Lowest level of a quantum-well structure with 200 meV barriers

In this cross-section the outer rectangles reach to infinity. The inner columns are 6 and 3 nm wide, and the inner row is 6 nm high.

  1    2   [3]   4
  5   [6]  [7]  [8]
  9   10  [11]  12

Brackets mark the well material, with V = 0 and effective mass m = 0.2. Elsewhere V = 200 meV and m = 0.22. Bound the lowest level E of −∇·c∇ + V in the plane, where c = (38.1/m) meV·nm², and its binding energy below the continuum of the quantum wells. Then bound the probabilities of some well-occupied rectangles.

Bounds, including those on the binding energy and probabilities, are rounded outwards (lower ones down, upper ones up). Gaps, binding energies and the probabilities' ranges come from the printed bounds.

In meV and nm, c = 190.5 in the well and 173.2 outside. Motion along any one column or row costs at least that line's one-dimensional lowest level ε.

line | well widths | ε ≥
column 1, 5, 9 | no well | 200
column 2, 6, 10 | 6 nm | 28.7
column 3, 7, 11 | unbounded | 0
column 4, 8, 12 | 6 nm | 28.7
row 1, 2, 3, 4 | 3 nm | 70.4
row 5, 6, 7, 8 | unbounded | 0
row 9, 10, 11, 12 | 3 nm | 70.4

The outermost lines put the continuum's edge between 28.7310 and 28.7311. With ε as the potential along the other axis, and the smaller c throughout, the adiabatic bound is E ≥ 21.9 by columns and 19.7 by rows. Hard walls around a 6 nm strip give E ≤ 190.5×π²/36 ≤ 52.3, too high to show binding.

Hersch's method gives each shared border its own number p, and adds p∫ψ² over that border to the energy on one side and −p∫ψ² on the other, which changes nothing in total. Each rectangle then separates into intervals with these Robin coefficients at their ends (c∂ψ/∂n + pψ = 0), and E is at least the lowest rectangle's level. The table gives each interval's two coefficients and its ground state, with rounded constants and coordinates measured within the rectangle, and adds up the exact levels, each rounded down.

rectangle | x ends: ground state | y ends: ground state | level ≥
1 | (open, −48): exp(0.277x) | (−166, open): exp(−0.959y) | 200 − 13.4 − 159.2 = 27.4
2 | (48, −106): cosh(0.612x + 0.49) | (−136, open): exp(−0.785y) | 200 − 65.0 − 106.9 = 28.1
3 | (106, 66): cos(0.489x − 0.85) | (−60, open): exp(−0.315y) | 45.5 − 18.9 = 26.6
4 | (−66, open): exp(−0.381x) | (−160, open): exp(−0.924y) | 200 − 25.2 − 147.9 = 26.9
5 | (open, −186): exp(1.07x) | (166, 166): sin(0.394y + 0.39) | 200 − 199.8 + 26.8 = 27.0
6 | (186, −24): sin(0.0828x + 0.085) | (136, 136): sin(0.366y + 0.47) | 1.3 + 25.4 = 26.7
7 | (24, 14): cos(0.250x − 0.47) | (60, 60): cos(0.281y − 0.84) | 11.9 + 15.0 = 26.9
8 | (−14, open): exp(−0.0735x) | (160, 160): sin(0.381y + 0.43) | −1.1 + 27.7 = 26.6
9 | (open, −48): exp(0.277x) | (open, −166): exp(0.959y) | 200 − 13.4 − 159.2 = 27.4
10 | (48, −106): cosh(0.612x + 0.49) | (open, −136): exp(0.785y) | 200 − 65.0 − 106.9 = 28.1
11 | (106, 66): cos(0.489x − 0.85) | (open, −60): exp(0.315y) | 45.5 − 18.9 = 26.6
12 | (−66, open): exp(−0.381x) | (open, −160): exp(0.924y) | 200 − 25.2 − 147.9 = 26.9

Hence E ≥ 26.6, set by rectangles 3, 8 and 11. Subdividing tightens this. Each row below uses the optimal p on its grid for the lower bound, and Rayleigh–Ritz with piecewise biquadratic functions for the upper one. Those end in exponential tails.

parts per inner side | per open side | numbers p | lower | upper | gap/binding | time
1 | 1 | 17 | 26.79 | 30.11 | 344% | 7 ms
2 | 2 | 82 | 27.49 | 27.94 | 47% | 20 ms
4 | 4 | 356 | 27.67 | 27.79 | 12% | 30 ms
8 | 8 | 1480 | 27.739 | 27.768 | 3.0% | 0.1 s
16 | 17 | 6484 | 27.7588 | 27.7657 | 0.71% | 1.0 s

It binds by 0.9653 to 0.9723 meV (the table divides by the first), where the adiabatic bound allows 6.9 and the certificate 2.2.

Add a potential ±v where the ground state has probability P. As a trial state it gives E(±v) ≤ E ± vP, so with E ≤ 27.7657, Hersch's lower bounds on E(+v) and E(−v) confine P.

place | v | E(+v) ≥ | E(−v) ≥ | proved range of P | best trial state
8 | 0.5 | 28.0078 | 27.4566 | 48.4% to 61.9% | 55.4%
7 | 1 | 27.9577 | 27.5050 | 19.2% to 26.1% | 22.5%
6 | 1 | 27.8770 | 27.5891 | 11.1% to 17.7% | 14.3%
the barrier | 5 | 27.9198 | 27.5546 | 3.0% to 4.3% | 3.7%